Two qubits, and two modes with transverse and anisotropic coupling

With Pauli matrices X, Y, Z and untruncated oscillators a and b, in units of a's quantum,
H = 0.5(Z₁ + Z₂) + a†a + 1.5b†b + 0.4(X₁ + X₂)(a + a†) + [(0.3X₁ − 0.15iY₁ + 0.15X₂ − 0.075iY₂)b† + h.c.].
Bound the ground energy E from below, by sums of squares and by constraints on the ground state's moments.

Bounds are rounded outwards (lower ones down, upper ones up). Gaps and percentages come from the printed numbers, unless stated otherwise.

H is real and commutes with Z₁Z₂(−1)^(a†a + b†b). A Ritz state with up to 10 quanta gives E ≤ −1.25196989, which is S ≈ 0.252 below the uncoupled level at −1.000. Dropping the squares A†A with A = 0.4(X₁ + X₂) + a and 1.5A†A with A = 0.2X₁ − 0.1iY₁ + 0.1X₂ − 0.05iY₂ + b leaves −0.41375 + 0.44Z₁ + 0.485Z₂ − 0.38X₁X₂ − 0.015Y₁Y₂, so E ≥ −1.4082, a gap of 0.62 S.

Any other squares A†A may be dropped too, if what remains acts on the qubits alone. Letting A combine a, a†, b, b† and qubit operators of the same symmetry gives −1.2655, closing 91% of that gap. Further terms in A, the best pair first, with the runners-up in brackets:
X₁X₂a and X₁X₂a†: −1.2560, 97% closed (in their place, the pair with Z₁a would reach about −1.2567 and that with Z₂a −1.2575).
X₁X₂b and X₁X₂b†: −1.2535, 99% closed (in their place, the pair with iY₁X₂b would reach about −1.2544 and that with Z₁b −1.2544).
Y₁Y₂a and Y₁Y₂a†: −1.25243, 99.7% closed (in their place, the pair with Z₁Z₂a would reach about −1.25243 and that with Z₂a −1.25305).

Pruned and rounded, such a certificate is H = R + Σ Qᵢⱼvᵢ†vⱼ, with Q positive semidefinite and given by its lower triangle:
v = (X₁, iY₁, X₂, iY₂, X₁Z₂, a, a†, b, b†),
Q = [0.434; −0.252, 0.158; 0.12, −0.03, 0.279; −0.113, 0.057, −0.168, 0.164; 0.079, −0.057, 0.017, −0.063, 0.053; 0.279, −0.077, 0.351, −0.082, −0.056, 0.934; 0.121, −0.077, 0.049, −0.082, 0.056, 0, 0.066; 0.278, −0.168, 0.153, −0.09, −0.016, −0.016, 0.032, 1.494; 0.022, −0.018, −0.003, −0.015, 0.016, −0.032, 0.016, 0, 0.006].
Expanding reproduces H's terms with oscillators, for example:
X₁a: 0.279 + 0.121 = 0.4
X₂a: 0.351 + 0.049 = 0.4
X₁b: 0.278 + 0.022 = 0.3
iY₁b: 0.168 − 0.018 = 0.15
X₂b: 0.153 − 0.003 = 0.15
iY₂b: 0.09 − 0.015 = 0.075
a†a: 0.934 + 0.066 = 1
b†b: 1.494 + 0.006 = 1.5
iY₁a: 0.077 − 0.077 = 0
iY₂a: 0.082 − 0.082 = 0
What remains is R = −1.16 − 0.004Z₁ + 0.006Z₂ − 0.114(X₁X₂ + Y₁Y₂ + Z₁Z₂), whose lowest eigenvalue gives E ≥ −1.276. This short version closes 85% of the first gap.

Allowing every A that is linear in the oscillators is the same as minimizing ⟨H⟩ over moments of degree 2 with all ⟨A†A⟩ ≥ 0, and gives −1.25208. An eigenstate also has ⟨[H, O]⟩ = 0, which that optimum violates. Of the most violated cases, these four gain most, with shares from unrounded bounds:
[H, Z₁X₂a] = −0.4Z₁ − 0.4iY₁X₂ − Z₁X₂a + iZ₁Y₂a − 0.8i(Y₁X₂a² + Y₁X₂a†a) − 0.3(X₁X₂ab − X₁X₂b†a) − 0.6i(Y₁X₂ab + Y₁X₂b†a) + 0.15(Z₁Z₂ab − Z₁Z₂b†a) has the mean 0.0014. Imposed alone, it closes under 1% of what is left.
[H, X₁Z₂a] = −0.4Z₂ − 0.4iX₁Y₂ − X₁Z₂a + iY₁Z₂a − 0.8i(X₁Y₂a² + X₁Y₂a†a) − 0.15(X₁X₂ab − X₁X₂b†a) − 0.3i(X₁Y₂ab + X₁Y₂b†a) + 0.3(Z₁Z₂ab − Z₁Z₂b†a) has the mean −0.0013. Imposed alone, it closes under 1% of what is left.
[H, X₂a] = −0.4 − 0.4X₁X₂ − X₂a + iY₂a + 0.15(Z₂ab − Z₂b†a) has the mean 7.5e-4. Imposed alone, it closes under 1% of what is left.
[H, iY₂a] = −0.4Z₂ − 0.4iX₁Y₂ + X₂a − iY₂a − 0.8(Z₂a² + Z₂a†a) − 0.3(Z₂ab + Z₂b†a) has the mean 0.0014. Imposed alone, it closes under 1% of what is left.
A ground state has ⟨O†[H, O]⟩ ≥ 0 as well, since O cannot lower its energy. The cases that limit the fourth moments are
O = a²: ⟨0.8(X₁a†²a + X₂a†²a) + 2a†²a²⟩ ≤ 0.
O = ab: ⟨0.3X₁a†b†a − 0.15iY₁a†b†a + 0.15X₂a†b†a − 0.075iY₂a†b†a + 0.4(X₁a†b†b + X₂a†b†b) + 2.5a†b†ab⟩ ≤ 0.
O = b²: ⟨0.6X₁b†²b − 0.3iY₁b†²b + 0.3X₂b†²b − 0.15iY₂b†²b + 3b†²b²⟩ ≤ 0.

In the table O runs over the products whose commutator fits the degree, and ⟨Oᵢ†[H, Oⱼ]⟩ is a positive matrix.
constraints | moments | lower bound | gap/S | time
degree 2: squares | 65 | −1.25208 | 4.4e-4 | 10 ms
and [H, O] | 65 | −1.252021 | 2.0e-4 | 10 ms
and O†[H, O] | 65 | −1.252021 | 2.0e-4 | 30 ms
degree 4: squares alone | 291 | −1.25208 | 4.4e-4 | 0.1 s
and O†[H, O] for O = a², ab, b² | 291 | −1.2519746 | 1.9e-5 | 0.1 s
and [H, O] | 291 | −1.2519719 | 8.0e-6 | 0.2 s
and O†[H, O] | 291 | −1.25196991* | 7.9e-8 | 0.6 s
*Proved, but the solver was too inaccurate to tell whether these constraints give more.
Squares of degree 4 alone gain nothing, as their quartic terms cannot cancel. The solver's residuals are bounded with the ground state's ‖aᵏψ‖ ≤ 0.8ᵏ and ‖bᵏψ‖ ≤ 0.45ᵏ, which follow from taking those powers for O. Maximizing ⟨H⟩ under the last row's constraints gives E ≤ −1.2519698 with no trial state.

With ⟨H⟩ held below the Ritz bound, the sixth row encloses these moments of the equal mixture of ground states:
moment | first row's optimum (uncertified) | proved
⟨Z₁⟩ | −0.797 | [−0.7967, −0.7966]
⟨Z₂⟩ | −0.811 | [−0.8110, −0.8109]
⟨X₁a⟩ | −0.399 | [−0.3990, −0.3989]
⟨X₂a⟩ | −0.391 | [−0.3901, −0.3900]
⟨X₁b⟩ | −0.132 | [−0.1316, −0.1315]
⟨iY₁b⟩ | 0.049 | [0.0491, 0.0492]
⟨X₂b⟩ | −0.117 | [−0.1169, −0.1168]
⟨iY₂b⟩ | 0.034 | [0.0337, 0.0338]
⟨a²⟩ | 0.316 | [0.3155, 0.3157]